An electron in a layer with image forces and an electric field: local-energy bounds

In effective atomic units, H = −½ d²/dz² + 0.25/z + z acts in the 1D continuum region 0 < z < 3, with ψ = 0 on both walls. The 1/z term is the repulsion from an image charge. The electric force is 1, towards the left wall. Bound E, the lowest level, from both sides.

Bounds, including intermediate ones, are rounded outwards (lower ones down, upper ones up). Gaps and shortfalls come from the printed numbers.

Since 0.25/z + z ≥ 1, and the lowest level without it is at least 0.5483, E ≥ 1.548.

Put z = 3x and write ψ = f(x). On 0 < x < 1,
  Hf = [−2x f″ + (3 + 108x²)f]/(36x).
The boundary conditions are f(0) = 0 and f(1) = 0. If f > 0 inside, E lies between the extremes of the local energy e = Hf/f (Barta). For e to stay finite, f needs f″(0) = (3/2)f′(0) and f″(1) = 0.

For f = a₀ + a₁x + a₂x² + a₃x³ + a₄x⁴ that means a₀ = 0, 3a₁ − 4a₂ = 0, a₀ + a₁ + a₂ + a₃ + a₄ = 0 and a₂ + 3a₃ + 6a₄ = 0, so f = 4x + 3x² − 13x³ + 6x⁴ = x(1 − x)(4 + 7x − 6x²). Then e = (55 + 138x + 252x² − 216x³)/(48 + 84x − 72x²), which is least at x = 0 and greatest at x = 1, so 55/48 ≤ E ≤ 229/60.

Degree 5 allows:
  f = x(1 − x)(4 + 7x − 18x² + 9x³) = 4x + 3x² − 25x³ + 27x⁴ − 9x⁵,
  f′ = 4 + 6x − 75x² + 108x³ − 45x⁴,
  f″ = 6 − 150x + 324x² − 180x³,
  36x·Hf = 309x² − 291x³ + 765x⁴ − 2727x⁵ + 2916x⁶ − 972x⁷,
  e = (103 + 6x + 261x² − 648x³ + 324x⁴)/(48 + 84x − 216x² + 108x³).
Expand both polynomials in x^j(1 − x)^(4 − j):
j | numerator | denominator | ratio
0 | 103 | 48 | 2.15
1 | 418 | 276 | 1.51
2 | 897 | 324 | 2.77
3 | 304 | 120 | 2.53
4 | 46 | 24 | 1.92
The denominators are positive, so f has no other zero and e is a weighted mean of the ratios. Rows 1 and 2 prove 1.51 ≤ E ≤ 2.77. Subdivision sharpens that to 1.91 ≤ E ≤ 2.39, with e least at x = 1.

Degree 10 does better:
  f = x(1 − x)(8 + 14x − 36x² − 25x³ + 96x⁴ − 54x⁵ − 26x⁶ + 36x⁷ − 10x⁸) = 8x + 6x² − 50x³ + 11x⁴ + 121x⁵ − 150x⁶ + 28x⁷ + 62x⁸ − 46x⁹ + 10x¹⁰,
  f′ = 8 + 12x − 150x² + 44x³ + 605x⁴ − 900x⁵ + 196x⁶ + 496x⁷ − 414x⁸ + 100x⁹,
  f″ = 12 − 300x + 132x² + 2420x³ − 4500x⁴ + 1176x⁵ + 3472x⁶ − 3312x⁷ + 900x⁸,
  36x·Hf = 618x² + 450x³ − 4159x⁴ + 3963x⁵ − 1614x⁶ + 6208x⁷ − 9390x⁸ + 1086x⁹ + 6726x¹⁰ − 4968x¹¹ + 1080x¹²,
  e = (618 + 1068x − 3091x² + 872x³ − 742x⁴ + 5466x⁵ − 3924x⁶ − 2838x⁷ + 3888x⁸ − 1080x⁹)/(288 + 504x − 1296x² − 900x³ + 3456x⁴ − 1944x⁵ − 936x⁶ + 1296x⁷ − 360x⁸).
Expand both polynomials in x^j(1 − x)^(9 − j):
j | numerator | denominator | ratio
0 | 618 | 288 | 2.1458
1 | 6630 | 3096 | 2.1415
2 | 27701 | 13104 | 2.1139
3 | 61051 | 28332 | 2.1548
4 | 77255 | 35352 | 2.1853
5 | 59279 | 28044 | 2.1138
6 | 31495 | 14904 | 2.1132
7 | 11087 | 5148 | 2.1537
8 | 2295 | 1080 | 2.1250
9 | 237 | 108 | 2.1944
Rows 6 and 9, rounded outwards, prove 2.1131 ≤ E ≤ 2.1945. Subdivision sharpens that to 2.1354 ≤ E ≤ 2.1945, with e least near x = 0.71.

The next level is Δ ≈ 1.85 higher. Polynomials fitted to flatten e about a numerical solution's energy, checked exactly, give:
degree | lower | upper | gap/Δ | seconds
6 | 2.00 | 2.40 | 0.22 | 0.008
8 | 2.128 | 2.154 | 0.014 | 0.01
10 | 2.1400 | 2.1436 | 0.0019 | 0.01
12 | 2.14180 | 2.14193 | 7.0e-5 | 0.02
15 | 2.14186583 | 2.14186663 | 4.3e-7 | 0.03

At E ≈ 2.142 the eigenfunction's series begins x + 0.75x² − 6.24x³ + 1.31x⁴ + 14.1x⁵, and f/8 begins x + 0.75x² − 6.25x³ + 1.38x⁴ + 15.1x⁵. The printed f of degree 10 has ⟨z⟩ ≈ 1.245, against 1.245 for the eigenfunction (both uncertified). Its bounds are 0.032 Δ apart, while its mean energy is only 9.7e-7 Δ above E (from unrounded values). The comparison bound falls short of the best upper bound by 0.32 Δ (potential's minimum).

The lowest level of H + gz is concave in g, with slope ⟨z⟩. Local-energy bounds put it above 2.154298 at g = 0.01, above 2.129406 at g = −0.01 and below 2.141867 at g = 0. The two chords give 1.2431 ≤ ⟨z⟩ ≤ 1.2461.